H in an anisotropic trap: a short moment bootstrap, with its complete proof

An electron moves at distance r from a charge 1 fixed at the origin, and at distance ρ from the z axis. A harmonic trap centred on the origin has frequency 15 along z and 4 across. E is the ground-state energy. In atomic units
  H = −∇²/2 + V, with V = −1/r + 8ρ² + 225z²/2.
A large variational calculation gives a computed E, which guides the searches but is not used in the proofs. The task is to bound E from both sides without a basis set, by a proof that can be checked by hand.

The configurations are 0 ≤ ρ ≤ r, and V = −1/r + 225r²/2 − 209ρ²/2. The lowest state is unique and has no nodes, so it is a function of r and ρ. With Δ = ∇²,
  |∇r|² = 1, |∇ρ|² = 1, ∇r·∇ρ = ρ/r, Δr = 2/r, Δρ = 1/ρ.

Let ψ be the lowest state, ⟨X⟩ the mean of X with weight |ψ|², and g = ∇ ln ψ. For any function f, ⟨f(H − E)⟩ = 0, which after integrating by parts reads
  ⟨f|g|²/2 + f(V − E) − Δf/4⟩ = 0.
For any vector field Y, integrating by parts gives
  ⟨Y·g + div Y/2⟩ = 0,
where div(h∇v) = ∇h·∇v + hΔv. Here Y and ∇f must stay bounded near the charges, have no jumps, and grow at most like a power, so that no boundary term is left. The bootstrap keeps a few of these identities, forgets that they come from a wave function, and allows any probability distribution of the configuration and of g that satisfies them. The bound is the lowest energy of any allowed distribution. An identity that this distribution already satisfies can't improve it alone. One that it violates may not either, if other distributions tie with it. To prove a bound, add the identities with multipliers, so that f and Y become sums, and κ multiplies the virial theorem, ⟨|g|²/2 − V′/2⟩ = 0, where V′ is the derivative of V with respect to a dilation, which multiplies each term by its degree in length. Completing the square in g gives
  ⟨f(V − E) − κV′/2 − Δf/4 + div Y/2 − |Y|²/(2(f + κ))⟩ ≤ 0, provided that f ≥ 0 and f + κ ≥ 0.
So if the function in these brackets is nowhere negative with E₀ in place of E, then (E − E₀)⟨f⟩ ≥ 0, and E ≥ E₀. “Proved” means that this was verified rigorously for all configurations by Bernstein subdivision. Proved bounds are rounded outwards. Limits are for ε → 0⁺, and a vanishing probability can still add to a mean that is large there. The distributions are rounded, so they meet even the kept identities only to within about 3% of their terms.

Each round scans a list of 11 simple identities for single additions, taking each f with its matching Y. It also looks for groups, by adding all the identities up to some degree and, if they gain, dropping the least useful in turn. It sets aside additions that gain too little, are numerically doubtful, or would bring more than 6 new identities or 12 in all. Of the rest it keeps the one with the largest estimate of ln(old gap/new gap)/(n + 1), even if another has a better bound. Here n is the number of identities added, and the gap is to the computed E. Any other additions shown are picked afterwards, and only if their bounds are worse and don't nearly tie.

Start with (1) and (2):
  (1) f = 1: ⟨|g|²⟩/2 − ⟨1/r⟩ + 225⟨r²⟩/2 − 209⟨ρ²⟩/2 − E = 0.
  (2) Y = ∇r: ⟨∇r·g⟩ + ⟨1/r⟩ = 0.
With f = 1 and Y = 2∇r, E ≥ 1.7 is proved.

Round 1. Some of the candidate identities:
  (3) Y = ρ∇ρ: ⟨ρ∇ρ·g⟩ + 1 = 0.
  (4) Y = r∇r: ⟨r∇r·g⟩ + 3/2 = 0.
  (5) The virial theorem, from ⟨[H, G]⟩ = 0 for the generator G of dilations: ⟨|g|²⟩/2 − ⟨1/r⟩/2 − 225⟨r²⟩/2 + 209⟨ρ²⟩/2 = 0.
Adding identities to those kept so far would give (computed):
  (3): no gain (meaning under about 1% of what is left to gain)
  (4): E ≥ 3.4
  (3) and (4): E ≥ 8.0
  (5): no gain
Keep (3) and (4). The optimum is near f = 1 and Y = (1 + 12.8r)∇r − 9.39ρ∇ρ.
The search goes on, and adds identities in three more rounds. A short proof is then sought for each round in turn, from the last back, and this is the latest round that gives one. The best bound proved along the way, by Bernstein subdivision, is E ≥ 8.517, with f = 1 + 0.6r + 0.32r² − 0.27ρ², Y = (1.3605 + 12.858r + 14r² − 3ρ²)∇r + (−9.198ρ − 8.35rρ)∇ρ and κ = 0.1.

For a short proof, settle for E₀ = 7.9. Try larger and larger scales for the multipliers, rounding them to whole numbers one at a time and optimizing the rest again. The shortest proof found has f = 7 and Y = (7 + 90r)∇r − 66ρ∇ρ. Then
  Δf = 0
  div Y = 14/r + 138
  |Y|² = (7 + 90r)² − 132ρ²(7 + 90r)/r + 4356ρ²
  U = f(V − E₀) − Δf/4 + div Y/2 = 13.7 + 787.5r² − 731.5ρ²
No term of f is negative, so it remains to show that 2fU ≥ |Y|². Multiply by D = 5r, which is positive:
  2DU = 137r + 7875r³ − 7315rρ²
  D|Y|² = 245r + 6300r² − 4620ρ² + 40500r³ − 37620rρ²
  N = D(2fU − |Y|²) = 714r − 6300r² + 4620ρ² + 14625r³ − 13585rρ²
Put ρ = rv, with r ≥ 0 and 0 ≤ v ≤ 1. Then
  N = rN₁
  N₁ = 714 − 6300r + 14625r² + 4620rv² − 13585r²v²
    Its terms come closest to cancelling near r = 0.84, v² = 1, so try simple squares, including some that are small there, and choose among them by linear programming:
    = 175(1 − v²)(2 − 9r)² + 40v²(4 − 5r)² + 40(v² − r)² + 10(1 − v²)(41r² + 4v²) + 14 + 20v²
In the final forms, every term is a product of squares and of factors that are nonnegative in the allowed ranges, so N ≥ 0 everywhere, and E ≥ 7.9.

For an upper bound, try ψ = P exp(−S), with S = αr and P a polynomial. With the parameters optimized (computed), a constant polynomial gives 11.894. Add up to three more terms, one at a time, for as long as each closes at least 5% of the gap to the computed E and leaves the working short.
For the first of them, eight candidates are tried. The best, and a few of those that do clearly worse, would give:
  ρ²: 9.789
  rρ²: 10.498
  r³: 11.211
  r⁴: 11.556
  ρ⁴: 11.890
Keep ρ².
The other seven are tried for the next term, and are listed in the same way:
  r: 9.262
  ρ⁴: 9.785
  r³: 9.582
Keep r.
The other six are tried for the next term, and are listed in the same way:
  ρ⁴: 8.945
  rρ²: 9.008
  r²: 9.013
Keep ρ⁴.

Take S = 17r/2 and P = 1 + 21ρ² + 14r + 252ρ⁴. By the variational principle E ≤ ⟨WP² + |∇P|²/2⟩/⟨P²⟩, where ⟨X⟩ is now the mean of X with weight exp(−2S). Here
  W = V + ΔS/2 − |∇S|²/2 = 15/(2r) − 289/8 + 225r²/2 − 209ρ²/2
  P² = 1 + 28r + 196r² + 42ρ² + 588rρ² + 945ρ⁴ + 7056rρ⁴ + 10584ρ⁶ + 63504ρ⁸
  |∇P|²/2 = 98 + 588ρ²/r + 882ρ² + 14112ρ⁴/r + 42336ρ⁴ + 508032ρ⁶
Averaged over directions, ρ² → 2r²/3, ρ⁴ → 8r⁴/15, ρ⁶ → 16r⁶/35, ρ⁸ → 128r⁸/315 and ρ¹⁰ → 256r¹⁰/693. The radial integral has the weight r², with r from 0 to ∞. Every integrand is then a polynomial times an exponential, and ∫rⁿ exp(−kr) = n!/kⁿ⁺¹.
With the exact means, ⟨P²⟩ ≈ 39.634 and ⟨WP² + |∇P|²/2⟩ ≈ 355.46, which proves E ≤ 8.969.

Together, 7.9 ≤ E ≤ 8.969, a window of 1.069.